Quantum Max Cut on a triangle-free graph with 7 vertices and 7 edges

On 7 qubits, hᵢⱼ = (1 − SWAPᵢⱼ)/2 projects on a singlet. Bound the top eigenvalue λ of Σ hᵢⱼ over the 7 edges 1–2, 2–3, 2–6, 3–4, 4–5, 4–7, 6–7.

Bounds are rounded outwards (lower ones down, upper ones up). Percentages come from the printed bounds, and the share of λ that the matching achieves is rounded down.

Any state's score bounds λ from below. A maximum cut, {1,3,5,6,7} | {2,4}, misses 6–7, and scores 6/2 as a product state. Singlets on the matching 2–3, 4–5, 6–7 leave 1/4 on the other edges, and score 3 + 4/4 = 4.

From above, a star of d edges has Σh ≤ (d+1)/2, so the positive parts of 2⟨h⟩ − 1 form a fractional matching. Its dual, yᵢ + yⱼ ≥ 1 with y = 1 on {2,4,6} (0 elsewhere), gives λ ≤ (7 + 3)/2 = 5.

Squares of Hermitian operators are nonnegative, and expand by h² = h and {hᵢⱼ, hᵢₖ} = (hᵢⱼ + hᵢₖ − hⱼₖ)/2. Images are under (1 5)(2 4)(6 7).
  (9 − 5(h₁₂ + h₂₃) − 3h₂₆)² = 81 − 45(h₁₂ + h₂₃) − 30h₂₆ − 12.5h₁₃ − 7.5(h₁₆ + h₃₆), weight 14, 2 images
  (9 − 4h₂₆ − 7h₆₇)² = 81 − 42h₂₆ − 63h₆₇ − 14h₂₇, weight 5, 2 images
The weighted sum is ≥ 0, with constant 2×14×81 + 2×5×81 = 3078. Dropping non-edges, each coefficient of −h should reach 630:
  1–2, 4–5: 14×45 = 630
  2–3, 3–4: 14×45 = 630
  2–6, 4–7: 14×30 + 5×42 = 630
  6–7: 2×5×63 = 630
So λ ≤ 3078/630 < 4.8858.

Diagonalization certifies 4.57586 ≤ λ ≤ 4.57587. Measured from the lower end, the stars are 9.3% off and these squares 6.8%. At level k of a hierarchy, a semidefinite program finds the best sum of squares of degree-k polynomials in Paulis or swaps:
  Pauli level 1 (12 moments): λ ≤ 6.2839, 37% off
  swap level 1 (69 moments): λ ≤ 4.6309, 1.2% off
  Pauli level 2 (69 moments): λ ≤ 4.5830, 0.16% off
  swap level 2 (125 moments, 0.6 s): λ ≤ 4.57587, <0.001% off

Uncertified ⟨h⟩ at swap level 1 (in brackets, the top eigenstate), for one edge of each symmetry class: 0.80 (0.83) on 1–2, 0.61 (0.58) on 2–3, 0.46 (0.42) on 2–6, 0.90 (0.92) on 6–7.

Total spin 7/2 scores 0. For each lower total spin S, the top eigenvalue, and its bound from swap level 1 with ⟨hS²⟩ = S(S+1)⟨h⟩ imposed:
  S = 5/2, irrep [6,1], dimension 7 − 1 = 6: x/2 ≈ 2.207, where x² − 6x + 7 = 0; bound 2.208
  S = 3/2, irrep [5,2], dimension 21 − 7 = 14: 4.069; bound 4.100
  S = 1/2, irrep [4,3], dimension 35 − 21 = 14: 4.576; bound 4.619
Only S = 1/2 has a bound reaching λ.

By the printed squares alone, the matching achieves 4/4.8858 ≥ 81.8% of λ.